Zero-point energy of ²⁴Mg¹²⁷I from local energies

The ²Σ⁺ state of ²⁴Mg¹²⁷I, not rotating and with electron spin ignored, is modelled in cm⁻¹ on the whole line by

H = −1.412 d²/dx² + V, V = 15690y² + 800y³ + 800y⁴, y = 1 − e⁻ˣ < 1.

Here x = 1.3(r − 2.608) for a bond length r in Å, and the reduced mass 20.172 u gives the kinetic coefficient K = 1.412. V was fitted to B3LYP/def2-TZVPP energies from 2.34 to 3.02 Å (rms error 0.8 cm⁻¹ about its unrounded minimum) and made to keep a single well outside that range; the rounded numbers define H.

Enclose the lowest eigenvalue E₀, and test the spectroscopic formulas for ²⁴Mg¹²⁷I against it. All claims are about this model, not about experiment.

Bounds, including any figure marked "at least", are rounded outwards (lower ones down, upper ones up). Slacks and percentages come from the printed numbers.

Expanding, V = 15690(x² − 0.949x³ + 0.5578x⁴ + …). Perturbation theory then gives levels Y₀₀ + ωₑ(v + ½) − ωₑxₑ(v + ½)², with ωₑ = 2√(1.412·15690) = 297.686278, ωₑxₑ = 1.202898 and Dunham's constant Y₀₀ = 0.017196.

A Morse curve D(y − η)² has levels (2v + 1)√(KD)(1 − η) − K(v + ½)². With D = 15501 and η = −0.00018, V minus that curve is about −0.0005022 − 5.58y + 189y² + 800y³ + 800y⁴, which is at least −0.04 (lowest at y = 0.014). So

E₀ ≥ √(1.412·15501)·1.00018 − 1.412/4 − 0.04 ≥ 147.57.

For A = d/dx + W(y), H = K A†A + U with U = V − KW² + K(1 − y)dW/dy, so E₀ ≥ min U. A linear W repeats the Morse comparison. A term wy² in W would cancel the 800y³ at w ≈ 2.69, and keeps U bounded below for |w| < √(800/1.412) = 23.8. Take

W = −0.47453 + 105.425y + 2.68y²,
U ≈ 148.5421 − 0.01461y − 7.553y² + 2.11y³ + 789.9y⁴.

U has minima 148.5244 at y = −0.070 and 148.5238 at y = 0.069, so E₀ ≥ 148.523. That removes 96% of the Morse bound's slack. It is still 0.036 under the best upper bound below, 148.5594565. In an uncertified grid solution the discarded K⟨A†A⟩ accounts for 2.4×10⁻⁵ cm⁻¹, and the rest is the mean of U above the bound.

From above, take φ = exp(−105.04x − 105.5e⁻ˣ). Integrating by parts, 211⟨yⁿ⁺¹⟩ = (0.92 − n)⟨yⁿ⟩ + n⟨yⁿ⁻¹⟩, so ⟨y⟩ = 0.004360, ⟨y²⟩ = 0.0047376833, ⟨y³⟩ = 1.7079×10⁻⁵ and ⟨y⁴⟩ = 6.7192×10⁻⁵. The kinetic energy is 1.412·105.04/2, and

E₀ ≤ ⟨H⟩ ≈ 74.158240 + 74.334252 + 0.013663 + 0.053754, at most 148.55991.

The local energy Hφ/φ ≈ 148.667 − 11.92y − 25.91y² + 800y³ + 800y⁴ has variance σ² = 0.39795. Also V ≥ 15500(y + 0.0004)² − 0.2, which puts E₁ above 440.6. Temple's inequality, E₀ ≥ ⟨H⟩ − σ²/(E₁ − ⟨H⟩), then lowers ⟨H⟩ by 0.39795/(440.6 − 148.55991) ≈ 0.001363, to E₀ ≥ 148.55854.

Now multiply φ by a polynomial F(y). Any positive ψ gives Barta's bound E₀ ≥ min Hψ/ψ, which is the factorization with W = −ψ′/ψ; a linear program chooses F for it. Temple's bound uses the F of lowest energy (Ritz's). Each slack is the distance below 148.5594565, relative to the anharmonic shift |E₀ − ωₑ/2| = 0.284.

degree ≤ | Barta | slack | Temple | slack | Ritz (upper) | time
0 | 58.45 | 31700% | 148.55854 | 0.32% | 148.55991 | 200 ms
2 | 147.88 | 239% | 148.55861 | 0.30% | 148.55989 | 300 ms
4 | 148.489 | 25% | 148.5594546 | 0.00067% | 148.5594570 | 400 ms
6 | 148.5564 | 1.1% | 148.5594564 | 3.5×10⁻⁵% | 148.5594565 | 600 ms
8 | 148.559403 | 0.019% | 148.5594564 | 3.5×10⁻⁵% | 148.5594565 | 1.1 s

Barta's certificate for degree ≤ 6 is F = 1 + 0.014786y + 0.03976y² − 0.862y³ − 1.332y⁴ − 0.869y⁵ + 2.01y⁶. Its local energy dips to 148.55660 at y = −0.136, 148.55644 at y = −0.014 and 148.55642 at y = 0.103, while φ has an rms width of 0.069 in y. Sturm's theorem shows that neither F nor (H − 148.5564)(Fφ)/φ has a root with y ≤ 1.

Barta's bound passes Temple's for φ alone at degree 8. For ²⁴Mg¹²⁷I the best enclosure is 148.5594564 ≤ E₀ ≤ 148.5594565 cm⁻¹. Hence ωₑ/2 = 148.843 is too high by at least 0.28, ωₑ/2 − ωₑxₑ/4 = 148.5424 is too low by at least 0.017 and ωₑ/2 − ωₑxₑ/4 + Y₀₀ = 148.559611 is too high by at least 0.00015.

Gaps and ratios use the printed bounds unless stated. Intermediate decimals and uncertified values are each rounded from full precision, but the tested formulas use the printed constants. The final lower bound is the table's at degree 6, and the worked certificates are lower rungs.